Counting the levels of FH⁹⁺ under −4.5 at R = 2

An electron in ℝ³ has H = −½Δ − 9/r_A − 1/r_B in atomic units, with A and B fixed 2 apart. How many states, not counting spin, lie below E = −4.5?

Intervals for energies are rounded outwards (lower ends down, upper ends up). The percentage comes from the printed numbers.

The united atom, of charge 10, has n < 10/3 there, or 1 + 4 + 9 = 14 states. The classical phase space holds 10.9. None of this is a proof.

With ξ = (r_A+r_B)/2, η = (r_B−r_A)/2 and axial angular momentum ±m, 2r_Ar_B(H + 4.5) splits into
X = −∂(ξ²−1)∂ + m²/(ξ²−1) + 9(ξ²−1) − 20ξ and Y = −∂(1−η²)∂ + m²/(1−η²) + 9(1−η²) − 16η.
Its positive prefactor keeps the number of negative directions, so each pair of eigenvalues with αᵢ + βⱼ < 0 is one level under −4.5, whose united-atom name has l = j+m and n = i+l+1. On Laguerre and Legendre series X and Y are diagonal plus squares. Dropping all squares gives αᵢ ≥ 6(2i+m+1) − m²/4 − 250/9 and βⱼ ≥ l(l+1) − 16. Keeping the squares among the first N and L coefficients raises these floors, and setting the other coefficients to zero gives ceilings. That brackets the number of levels at each m:
N | L | m=0 | m=1 | m=2 | m≥3 | states | time
0 | 0 | 0–16 | 0–11 | 0–5 | 0–2 | 0–52 | 1 ms
2 | 3 | 3–12 | 2–4 | 1 | 0 | 9–22 | 6 ms
3 | 5 | 6–7 | 3 | 1 | 0 | 14–15 | 8 ms
4 | 7 | 6 | 3 | 1 | 0 | 14 | 10 ms

Here are the eigenvalues, each certified to a unit in its last place, and the last β with which each α has a negative sum. All of them grow with m, so the first empty m ends the list.
m = 0: α = −16.9, −7.0, 6.8, 23.4, …; β = −8.5, 5.0, 14.4, 19.1, …. −16.9 pairs up to 14.4 (1sσ to 3dσ); −7.0 pairs up to 5.0 (2sσ, 3pσ); 6.8 pairs up to −8.5 (3sσ).
m = 1: α = −13.2, −1.0, 14.3, …; β = −0.9, 11.1, 19.0, …. −13.2 pairs up to 11.1 (2pπ, 3dπ); −1.0 pairs up to −0.9 (3pπ).
m = 2: α = −9.2, 4.9, …; β = 7.2, 17.8, …. −9.2 pairs up to 7.2 (3dδ).
m = 3: α = −4.9, …; β = 15.8, …. No sum is negative.
That makes exactly 6 + 2×(3 + 1) = 14 states.

The last level in is 3sσ, in [−4.84, −4.83], and the first out is 4fσ, in [−3.62, −3.61]. Phase space was 22% too low.

At R = 1, X's last terms become 2.25(ξ²−1) − 10ξ, and Y's 2.25(1−η²) − 8η.
m = 0: α = −10.7, −5.6, 2.2, 12.2, …; β = −3.7, 3.9, 8.6, 13.8, …. −10.7 pairs up to 8.6 (1sσ to 3dσ); −5.6 pairs up to 3.9 (2sσ, 3pσ); 2.2 pairs up to −3.7 (3sσ).
m = 1: α = −9.7, −2.6, 6.5, …; β = 1.0, 7.7, 13.7, …. −9.7 pairs up to 7.7 (2pπ, 3dπ); −2.6 pairs up to 1.0 (3pπ).
m = 2: α = −8.3, 0.3, …; β = 6.4, 13.5, …. −8.3 pairs up to 6.4 (3dδ).
m = 3: α = −6.7, …; β = 13.1, …. No sum is negative.
That makes exactly 6 + 2×(3 + 1) = 14 states.

At R = 4, X's last terms become 36(ξ²−1) − 40ξ, and Y's 36(1−η²) − 32η.
m = 0: α = −30.6, −9.0, 16.6, 45.5, …; β = −18.4, 7.0, 28.4, 39.1, …. −30.6 pairs up to 28.4 (1sσ to 3dσ); −9.0 pairs up to 7.0 (2sσ, 3pσ); 16.6 pairs up to −18.4 (3sσ).
m = 1: α = −20.9, 2.8, 30.2, …; β = −4.8, 18.8, 37.5, …. −20.9 pairs up to 18.8 (2pπ, 3dπ); 2.8 pairs up to −4.8 (3pπ).
m = 2: α = −11.1, 14.7, …; β = 9.1, 30.7, …. −11.1 pairs up to 9.1 (3dδ).
m = 3: α = −1.1, …; β = 23.1, …. No sum is negative.
That makes exactly 6 + 2×(3 + 1) = 14 states.